Exactly solvable pieces for the spin-1 Heisenberg model on the J₁–J₂ square lattice, J = (1, 1/2)

Spins 1 sit on the infinite J₁–J₂ square lattice. Its 2D cell has one site (A), and A(1,0) is A shifted by (1,0) cells. Each cell's four bonds form two symmetry classes:
class 1, J₁ = 1: A–A(1,0), A–A(0,1) (first neighbours, making a connected net)
class 2, J₂ = 1/2: A–A(1,1), A–A(1,−1) (second neighbours, making separate nets)
H = Σ J Sᵢ·Sⱼ counts each bond once, with ħ = 1. Bound the ground-state energy per site, e.

Decimal bounds are rounded outwards (lower ones down, upper ones up). Gaps and percentages come from the printed numbers.

Let cₖ be the mean of ⟨S·S⟩ over class k. The classes have 2 and 2 bonds per site, so e = 2c₁ + c₂. An operator inequality on a small piece, averaged over its symmetry copies, constrains c₁ and c₂ in any state. Minimizing e under such constraints gives a lower bound. A piece's sites are numbered as listed, and a sum of spins shares its letter with its quantum number.

Single bonds allow −2 ≤ c₁, c₂ ≤ 1, so e ≥ −6, with the optimum c = (−2, −2).

Stars.
(a) On the four-arm star {A, A(1,0), A(−1,0), A(0,1), A(0,−1)}, K = S₂+S₃+S₄+S₅ and T = S₁+K give S₁·K = (1/2)T(T+1) − (1/2)K(K+1) − 1, with minimum −5 at (K, T) = (4, 3) (next −4 at (3, 2), then −3 at (2, 1)). Its four bonds of class 1 give 4c₁ ≥ −5, which the last optimum's −8 violates.
(b) On the eight-arm star {A, A(1,0), A(−1,0), A(0,1), A(0,−1), A(1,1), A(1,−1), A(−1,1), A(−1,−1)}, K = S₂+…+S₉ and T = S₁+K give S₁·K = (1/2)T(T+1) − (1/2)K(K+1) − 1, with minimum −9 at (K, T) = (8, 7) (next −8 at (7, 6), then −7 at (6, 5)). Its bonds 1–2, 1–3, 1–4, 1–5 (class 1) and 1–6, 1–7, 1–8, 1–9 (class 2) give 4c₁ + 4c₂ ≥ −9, which the last optimum's −16 violates.
By (a) and (b), e = (1/4)(4c₁) + (1/4)(4c₁ + 4c₂) ≥ −5/4 − 9/4 = −7/2, now at c = (−5/4, −1).

Simplices.
(c) On the tetrahedron {A, A(1,0), A(0,−1), A(1,−1)}, T = S₁+S₂+S₃+S₄ gives S₁·S₂ + S₁·S₃ + S₁·S₄ + S₂·S₃ + S₂·S₄ + S₃·S₄ = (1/2)T(T+1) − 4, with minimum −4 at T = 0 (next −3 at 1, then −1 at 2). Its bonds 1–2, 1–3, 2–4, 3–4 (class 1) and 1–4, 2–3 (class 2) give 4c₁ + 2c₂ ≥ −4, which the last optimum's −7 violates.
By (c), e = (1/2)(4c₁ + 2c₂) ≥ −2, now at c = (−3/8, −5/4).

Complete multipartite pieces gain nothing, as c = (−3/8, −5/4) still satisfies all 4 inequalities kept for these pieces, which aren't listed here.

Pieces with weighted inner bonds.
(d) On the bow tie {A, A(1,0), A(0,−1), A(−1,0), A(0,1)}, K = S₂+S₃, L = S₄+S₅, M = K+L and T = S₁+M give 2S₁·M + S₄·S₅ + S₂·S₃ = T(T+1) − M(M+1) + (1/2)L(L+1) + (1/2)K(K+1) − 6, with minimum −8 at (K, L, M, T) = (1, 1, 2, 1), (1, 2, 3, 2) and (2, 2, 4, 3) (next −7 at (0, 1, 1, 0) and (0, 2, 2, 1)), up to swapping like groups of sites. Its bonds 1–2, 1–3, 1–4, 1–5 (class 1) and 2–3, 4–5 (class 2), counted with their weights, give 8c₁ + 2c₂ ≥ −8, which the last optimum's −11/2 satisfies.
(e) On the 6-site piece {A, A(1,0), A(0,1), A(1,1), A(0,−1), A(1,−1)}, K = S₁+S₂, L = S₃+S₄, M = S₅+S₆, N = L+M and T = K+N give 5K·N + 6S₅·S₆ + 6S₃·S₄ + 6S₁·S₂ = (5/2)T(T+1) − (5/2)N(N+1) + 3M(M+1) + 3L(L+1) + (1/2)K(K+1) − 36, with minimum −36 at (K, L, M, N, T) = (0, 0, 0, 0, 0) and (2, 1, 1, 2, 0) (next −34 at (1, 0, 1, 1, 0) and (2, 1, 2, 3, 1)), up to swapping like groups of sites. Its seven class-1 and four class-2 bonds, counted with their weights, give 38c₁ + 20c₂ ≥ −36, which the last optimum's −157/4 violates.
By (d) and (e), e = (1/42)(8c₁ + 2c₂) + (1/21)(38c₁ + 20c₂) ≥ −4/21 − 12/7 = −40/21, now at c = (−22/21, 4/21).

Trial states give upper bounds.
Put A up, reversing with each step along the second axis. Then 1 of 2 and 2 of 2 bonds are antiparallel, so c = (0, −1) and e ≤ −1.
On each antiparallel bond of class 1, with i up and j down, now apply exp(−2iθ SˣᵢSʸⱼ), and write s = sin θ, u = cos θ. These gates commute, and a partner of spin S shortens a site's mean spin by u^(2S). Summing 2S over a site's partners gives m = 4. With g = uᵐ⁻¹, a gated bond's ⟨S·S⟩ is multiplied by gᵢgⱼ + s(gᵢ + gⱼ), and any other's by u^(2S) for each partner that its ends don't share:
  c₁ = −(1/2)u⁶ + (1/2)u⁸ − su³
  c₂ = −u⁸
At s = 0.27, c ≈ (−0.270066, −0.738765) and e ≤ −1.2788.
Or isolate the tetrahedron {A, A(1,1), A(1,0), A(0,1)}, repeated by (2,0) and (0,2). Rotation-averaged ground states make all other bonds vanish. On {A, A(1,1), A(1,0), A(0,1)}, K = S₁+S₂, L = S₃+S₄ and T = K+L give K·L + (1/2)S₃·S₄ + (1/2)S₁·S₂ = (1/2)T(T+1) − (1/4)L(L+1) − (1/4)K(K+1) − 2, with minimum −5 at (K, L, T) = (2, 2, 0). So e ≤ (−5)/4 = −5/4 = −1.25.

Each row keeps the pieces above it, except in the last column. Gaps run from the exact fractions above to the −1.2788 of the gated state, relative to its magnitude.
pieces added | inequalities kept for these pieces (the strongest for each left side) | e ≥ | gap | e ≥ from these and single bonds
single bonds | 4 | −6.0000 | 369% | −6.0000
stars | 7 | −3.5000 | 174% | −3.5000
simplices | 1 | −2.0000 | 56% | −2.0000
complete multipartite pieces | 4 | −2.0000 | 56% | −4.0000
pieces with weighted inner bonds | 63 | −1.9048 | 49% | −1.9048
The last column also rests on:
  4c₁ ≥ −6, from equal weights on the square {A, A(1,1), A(1,0), A(0,1)} (opposite corners first)
  4c₁ + 4c₂ ≥ −10, from equal weights on the complete bipartite graph of 2 + 4 sites {A, A(1,0), A(0,1), A(0,−1), A(1,1), A(1,−1)}
  for complete multipartite pieces, e = (1/4)(4c₁) + (1/4)(4c₁ + 4c₂) ≥ −3/2 − 5/2 = −4
Of the inequalities kept in all rows together, 68 aren't printed above, as no bound in the table needs them.

So −1.9048 ≤ e ≤ −1.2788. The gated state leaves slack 4.3619 in (d) and 10.9622 in (e). Multiplied by 1/42 and 1/21, that is 17% and 83% of the gap of 0.6260. With e ≤ −1.2788, single bonds and the lettered inequalities force −1.250 ≤ c₁ ≤ 0.361.

Varying J₂ alone also uses:
  7c₁ + 4c₂ ≥ −7, from weights 1 (1–2, 1–3, 1–4, 1–5, 1–6, 2–3, 2–4, 2–5, 2–6, 3–4, 5–6) on the 6-site piece {A, A(1,0), A(0,1), A(1,1), A(0,−1), A(1,−1)}
  4c₁ + 8c₂ ≥ −11, from weights 1 (1–2, 1–3, 1–4, 1–5, 1–6, 1–7, 1–8, 1–9, 6–8, 6–9, 7–8, 7–9) on the 9-site piece {A, A(1,1), A(1,−1), A(−1,1), A(−1,−1), A(1,0), A(−1,0), A(0,1), A(0,−1)}
  8c₁ + 12c₂ ≥ −17, from weights 2 (1–2, 1–3, 1–4, 1–5, 1–6, 1–7, 1–8, 1–9) and 1 (6–8, 6–9, 7–8, 7–9) on the 9-site piece {A, A(1,1), A(1,−1), A(−1,1), A(−1,−1), A(1,0), A(−1,0), A(0,1), A(0,−1)}
The bound is then a broken line:
J₂ | optimal c | e ≥
0 to 1/4 | (−5/4, 1) | −5/2 + 2J₂
1/4 to 10/19 | (−22/21, 4/21) | −44/21 + (8/21)J₂
10/19 to 4/7 | (−1/3, −7/6) | −2/3 − (7/3)J₂
4/7 to 3/2 | (−4/13, −63/52) | −8/13 − (63/26)J₂
3/2 to 2 | (−1/4, −5/4) | −1/2 − (5/2)J₂